Anharmonic zero-point energy of ClPO

In dimensionless normal coordinates q ∈ ℝ³, without rotational and Coriolis terms, model ClPO by H = Σωᵢ(pᵢ² + qᵢ²)/2 + V₃ + V₄ + 0.05Σqᵢ⁶, with pᵢ = −i∂ᵢ. In cm⁻¹, ω₁ = 1290 (O–P stretch), ω₂ = 487 (P–Cl stretch) and ω₃ = 301 (bend), and

V₃ = −67q₁³ + 22q₁q₂² − 51q₁q₂q₃ + 33q₁q₃² − 20q₂³ − 17q₂²q₃ − 6.8q₂q₃² − 7.3q₃³,
V₄ = 4.3q₁⁴ − 4.1q₁²q₂² + 11q₁²q₂q₃ − 7.7q₁²q₃² + 1.3q₂⁴ + 2.4q₂²q₃² + 0.71q₃⁴.

These are the leading terms, rounded, of a fit to B3LYP/def2-TZVPP gradients, and the sextic wall is added by hand. Bound the lowest eigenvalue E. All claims are about this model, not about experiment.

Bounds, including any figure marked "at least", are rounded outwards (lower ones down, upper ones up), and the threshold for t is rounded up. Widths and percentages come from the printed numbers.

The wall is needed. Without it, the potential along q = t(1, 0, 1) is 795.5t² − 41.3t³ − 2.69t⁴, negative beyond t = 11.2, so a wave packet moved out there has arbitrarily low energy.

The harmonic ground state has energy 1039, plus ¾(4.3 + 1.3 + 0.71) + ¼(−4.1 − 7.7 + 2.4) = 2.3825 from V₄ and 0.28125 from the wall. So E ≤ 1041.66375. At second order, V₃'s mean slopes lower this by 73²/2580 + 33.4²/974 + 19.45²/602 = 3.839, and its three-quantum states by 1.541 (0.870 from q₁³). The result, 1036.284, is no bound.

For polynomials Wᵢ(q), ‖(∂ᵢ + Wᵢ)ψ‖² ≥ 0 says that pᵢ² ≥ ∂ᵢWᵢ − Wᵢ². So E ≥ L if the potential plus Σωᵢ(∂ᵢWᵢ − Wᵢ²)/2 − L is a sum of squares. A semidefinite program finds W and a Gram matrix of size 20, which are then made exact and checked. The slack is the distance from L to the best upper bound, 1036.359, relative to the 5.30 by which the harmonic state lies above that.

terms in Wᵢ | coefficients | L | slack | time
linear | 12 | 689.5 | 6540% | 100 ms
linear, and qᵢ², qᵢ³ | 18 | 959.6 | 1450% | 100 ms
any quadratic (without qᵢ³) | 30 | 887.1 | 2820% | 100 ms
cubic in qᵢ and one other mode | 48 | 1016.9 | 367% | 200 ms
any cubic | 60 | 1036.10 | 4.9% | 200 ms

Ritz's method gives E ≤ 1037.87 with up to 2 quanta (10 states), 1036.363 with up to 4 quanta (35 states), 1036.360 with up to 6 quanta (84 states) and 1036.359 with up to 14 quanta (680 states).

The last certificate's largest terms are

W₁ ≈ 0.999q₁ − 0.052q₁² − 0.044 − 0.022q₂q₃ + 0.017q₃²
W₂ ≈ q₂ − 0.043 − 0.041q₂² − 0.029q₁q₃ − 0.026q₂q₃
W₃ ≈ 0.998q₃ − 0.044 + 0.038q₁q₃ − 0.027q₁q₂ − 0.024q₃²

To first order, −67q₁³ calls for 3·(−67)/3870 = −0.052 as the coefficient of q₁² in W₁; the optimum has −0.052. The dual program is a relaxation: it minimizes the energy over moments of q that obey just these inequalities. The next table gives the fall in L when one Wᵢ alone is kept linear, and uncertified moments for linear W / cubic W / the best Ritz state.

mode | loss | ⟨q⟩ | ⟨q²⟩ | ⟨q⁴⟩
1 (1290) | 150 | −0.050 / 0.057 / 0.056 | 0.701 / 0.508 / 0.508 | 32.90 / 0.74 / 0.78
2 (487) | 26 | 0.032 / 0.068 / 0.068 | 1.044 / 0.508 / 0.507 | 40.27 / 0.77 / 0.78
3 (301) | 7.1 | 0.024 / 0.064 / 0.064 | 1.218 / 0.507 / 0.507 | 64.20 / 0.78 / 0.77

Of the first row's slack, the second row (one-mode terms) removes 78%, and the fourth (those and pairs of modes) 94%. For this model of ClPO, 1036.10 ≤ E ≤ 1036.359, a width of 0.025% of E. The harmonic value 1039 is too high by at least 2.6, and the second-order one is not excluded. With the wall raised from 0.05, the same methods give [1036.51, 1036.96] (width 0.45) at 0.15 and [1037.7, 1039.0] (width 1.3) at 0.5.

Gaps and ratios use the printed bounds unless stated. Intermediate decimals and uncertified values are each rounded from full precision. The final lower bound is the row 'any cubic', and needs its whole certificate, not just the terms printed.